Ground-state phase diagram of the 3-state Potts model on the square bilayer

The infinite square bilayer consists of the integer points (x, y, z) with z = 0 or 1, with metric R² = x² + y² + z². Each site has one of 3 colours s, and H = Σ J δ(sᵢ, sⱼ), counting each pair once, with couplings labelled by symmetry class.

class | R² | example | pairs per site
1 | 1 | (0,0,0) to (1,0,0), Δz = 0 | 2
1′ | 1 | (0,0,0) to (0,0,1), Δz = ±1 | 1/2
2′ | 2 | (0,0,0) to (1,1,0), Δz = 0 | 2

Bound the ground-state energy per site, E₀, for all real J₁, J₁′ and J₂′.

With spatial averages P = ⟨δ(sᵢ, sⱼ)⟩, the energy per site is E = 2J₁P₁ + (1/2)J₁′P₁′ + 2J₂′P₂′. An inequality that holds in every state of a small cluster can be averaged over all the cluster's symmetry images. That makes it a linear constraint on these moments in any configuration, periodic or not. Below, a, b, c, … are the values on a cluster's sites, in order, and brackets give the classes of their pairs.

On the right triangle a (0,0,0), b (1,0,0), c (0,1,0) [ab, ac in class 1; bc in 2′], weights −1, 1, 1 give ⟨Σ N²⟩ = 3 − 4P₁ + 2P₂′ ≥ 1, or L₁ = 1 − 2P₁ + P₂′ ≥ 0. Here N is the total weight of the sites of one colour, and 3 integers with a given sum have the least Σ N² when as equal as possible.
On the square a (0,0,0), b (1,0,0), c (0,1,0), d (1,1,0) [ab, ac, bd, cd in 1; ad, bc in 2′], unit weights give ⟨Σ N²⟩ = 4 + 8P₁ + 4P₂′ ≥ 4+1+1, or L₂ = −1 + 4P₁ + 2P₂′ ≥ 0.

These, with the obvious P₁ ≥ 0, P₁′ ≥ 0, 1 − P₁′ ≥ 0, P₂′ ≥ 0 and 1 − P₂′ ≥ 0, enclose a polytope with 10 vertices. As E is linear, its least value at a vertex bounds E₀ from below.

vertex | k with Lₖ = 0 | P₁ | P₁′ | P₂′ | E
I | 1 | 1 | 1 | 1 | (4J₁ + J₁′ + 4J₂′)/2
II | 1 | 1 | 0 | 1 | 2J₁ + 2J₂′
III | 1 | 1/2 | 1 | 0 | (2J₁ + J₁′)/2
IV | 1 | 1/2 | 0 | 0 | J₁
V | – | 0 | 1 | 1 | (J₁′ + 4J₂′)/2
VI | – | 0 | 0 | 1 | 2J₂′
VII | 2 | 0 | 1 | 1/2 | (J₁′ + 2J₂′)/2
VIII | 2 | 0 | 0 | 1/2 | J₂′
IX | 2 | 1/4 | 1 | 0 | (J₁ + J₁′)/2
X | 2 | 1/4 | 0 | 0 | J₁/2

Periodic structures realize these:
I: colour 1 everywhere.
II: colour 1 where z ≡ 0 mod 2; otherwise colour 2 (2-site cell).
III: colour 1 where y ≡ 0 mod 2; otherwise colour 2 (4-site cell).
IV: colour 1 where y + z ≡ 0 mod 2; otherwise colour 2 (4-site cell).
V: colour 1 where x + y ≡ 0 mod 2; otherwise colour 2 (4-site cell).
VI: colour 1 at (0,0,0); colour 2 at (0,1,1); otherwise colour 3, with periods (1,1,0), (1,−1,0) (4-site cell).
VII: colour 1 where x − y ≡ 0 mod 3; colour 2 for 2; otherwise colour 3 (6-site cell).
VIII: colour 1 where x − y − z ≡ 0 mod 3; colour 2 for 2; otherwise colour 3 (6-site cell).
IX: colour 1 at (0,0,0), (0,0,1); colour 2 at (1,0,0), (1,0,1); otherwise colour 3, with periods (2,0,0), (0,2,0) (8-site cell).
X: colour 1 at (0,0,0), (0,1,1); colour 2 at (1,0,0), (1,1,1); otherwise colour 3, with periods (2,0,0), (0,2,0) (8-site cell).

As all 10 are realized, the bound is always exact. A realized vertex is a ground state wherever no adjacent vertex (in brackets) is lower, for example:
IV: J₁ + 2J₂′ ≥ 0 (II), J₁′ ≥ 0 (III), J₁ ≤ 0 (X).
V: J₁ ≥ 0 (I), J₁′ ≤ 0 (VI), J₂′ ≤ 0 (VII).
VI: J₁ ≥ 0 (II), J₁′ ≥ 0 (V), J₂′ ≤ 0 (VIII).
VII: J₂′ ≥ 0 (V), J₁′ ≤ 0 (VIII), J₁ ≥ 2J₂′ (IX).
VIII: J₂′ ≥ 0 (VI), J₁′ ≥ 0 (VII), J₁ ≥ 2J₂′ (X).
IX: J₁ ≥ 0 (III), 2J₂′ ≥ J₁ (VII), J₁′ ≤ 0 (X).
X: J₁ ≥ 0 (IV), 2J₂′ ≥ J₁ (VIII), J₁′ ≥ 0 (IX).

The last table starts from the box in which each moment has its own range, and admits the Lₖ by cluster size. It counts the region's vertices and those that a structure realizes. The searches whose results were kept took 0.3 s.

inequalities | vertices | realized | relative volume
none | 8 | 4 | 1.45
up to 3 sites | 8 | 6 | 1.09
up to 4 sites | 10 | 10 | 1.00